Seven strictly correlated electrons in a row of three model atoms

On a continuous line, the density ρ is a sum of normalized peaks, with weights 2 for exp(−2|x|), 2.25 for exp(−|x − 3|) and 2.75 for exp(−2|x − 6|). Pairs at distance d repel with w = 1/(d + 1). V is the least mean repulsion of any plan, a joint distribution of the seven positions with density ρ.

Bounds on the repulsion are rounded outwards (lower ones down, upper ones up). Gaps come from the printed numbers.

Let N(x) be the mean number to the left of x. For falling, convex w, Seidl's plan is optimal (Colombo, De Pascale and Di Marino): draw t uniformly from (0, 1), and put the electrons where N(x) = t, t + 1, t + 2, t + 3, t + 4, t + 5 and t + 6. It keeps the count in every interval as steady as whole numbers allow. Here the electrons' territories meet at x = −0.03, 0.96, 2.88, 4.33, 5.74 and 6.18.

To bound its energy, cut t into K equal slices. Since w is convex, a pair's mean repulsion in a slice is at least w at its mean distance (Jensen), and at most the chord of w there, drawn across all distances that the positions' ranges allow (w at the least, if they are unbounded). For K = 5, with the chords from unrounded positions:
t | ranges of the positions | mean positions | repulsion ≥ | ≤
0 to 0.2 | −∞ to −0.87, −0.03 to 0.08, 0.96 to 1.50, 2.88 to 3.07, 4.33 to 4.83, 5.74 to 5.85, 6.18 to 6.30 | −1.426, 0.023, 1.218, 2.976, 4.581, 5.797, 6.238 | 5.761 | 6.085
0.2 to 0.4 | −0.87 to −0.50, 0.08 to 0.20, 1.50 to 2.01, 3.07 to 3.28, 4.83 to 5.20, 5.85 to 5.94, 6.30 to 6.45 | −0.66343, 0.13578, 1.76381, 3.16770, 5.02376, 5.89337, 6.36789 | 6.065 | 6.125
0.4 to 0.6 | −0.50 to −0.29, 0.20 to 0.37, 2.01 to 2.38, 3.28 to 3.53, 5.20 to 5.44, 5.94 to 6.01, 6.45 to 6.66 | −0.3897, 0.2796, 2.2064, 3.3996, 5.3254, 5.9744, 6.5431 | 6.187 | 6.233
0.6 to 0.8 | −0.29 to −0.14, 0.37 to 0.60, 2.38 to 2.66, 3.53 to 3.87, 5.44 to 5.61, 6.01 to 6.09, 6.66 to 7.02 | −0.214, 0.475, 2.530, 3.696, 5.530, 6.050, 6.815 | 6.169 | 6.219
0.8 to 1 | −0.14 to −0.03, 0.60 to 0.96, 2.66 to 2.88, 3.87 to 4.33, 5.61 to 5.74, 6.09 to 6.18, 7.02 to ∞ | −0.0833, 0.7653, 2.7767, 4.0913, 5.6801, 6.1351, 7.5680 | 5.885 | 6.244

Averaging over the slices, with the last upper bound standing for V in gap/V:
K | V ≥ | V ≤ | gap/V | time
1 | 5.94 | 8.61 | 44% | 0.02 s
2 | 5.98 | 6.74 | 13% | 0.03 s
5 | 6.0134 | 6.1812 | 2.8% | 0.05 s
20 | 6.0250 | 6.0469 | 0.36% | 0.2 s
100 | 6.02698 | 6.02977 | 0.046% | 0.9 s
500 | 6.02725 | 6.02768 | 0.0071% | 4 s

The dual certificate is the Kantorovich potential u, whose slope at x is the leftward force from the other electrons when one is at x. With u(−∞) = 0, uncertified and from unrounded positions:
x | ρ | N(x) | the others | u′ | u
−2 | 0.044 | 0.026 | 0.0, 1.0, 2.9, 4.4, 5.8, 6.2 | 0.25 | 1.12
−1 | 0.29 | 0.156 | 0.1, 1.4, 3.0, 4.7, 5.8, 6.3 | 0.42 | 1.44
0 | 2.1 | 1.056 | −1.6, 1.1, 2.9, 4.5, 5.8, 6.2 | 0.21 | 1.93
1 | 0.42 | 2.017 | −2.3, 0.0, 2.9, 4.4, 5.8, 6.2 | −0.07 | 1.86
2 | 0.45 | 2.396 | −0.5, 0.2, 3.3, 5.2, 5.9, 6.4 | 0.12 | 1.87
3 | 1.1 | 3.126 | −1.1, 0.0, 1.3, 4.6, 5.8, 6.3 | 0.03 | 2.02
4 | 0.46 | 3.861 | −0.1, 0.7, 2.7, 5.7, 6.1, 7.2 | 0.01 | 1.99
5 | 0.52 | 4.284 | −0.7, 0.1, 1.7, 3.1, 5.9, 6.4 | 0.23 | 2.09
6 | 2.8 | 5.569 | −0.3, 0.3, 2.3, 3.5, 5.4, 6.6 | −0.18 | 2.35
7 | 0.39 | 6.793 | −0.1, 0.6, 2.7, 3.9, 5.6, 6.1 | −0.57 | 1.70
8 | 0.058 | 6.967 | 0.0, 0.9, 2.8, 4.2, 5.7, 6.2 | −0.32 | 1.27

Moving the peaks, with their shapes fixed (K = 200):
centres | V ≥ | V ≤
0, 1.5, 3 | 8.1009 | 8.1025
0, 2.25, 4.5 | 6.8851 | 6.8866
0, 4.5, 9 | 4.95875 | 4.95968
0, 6, 12 | 4.35642 | 4.35723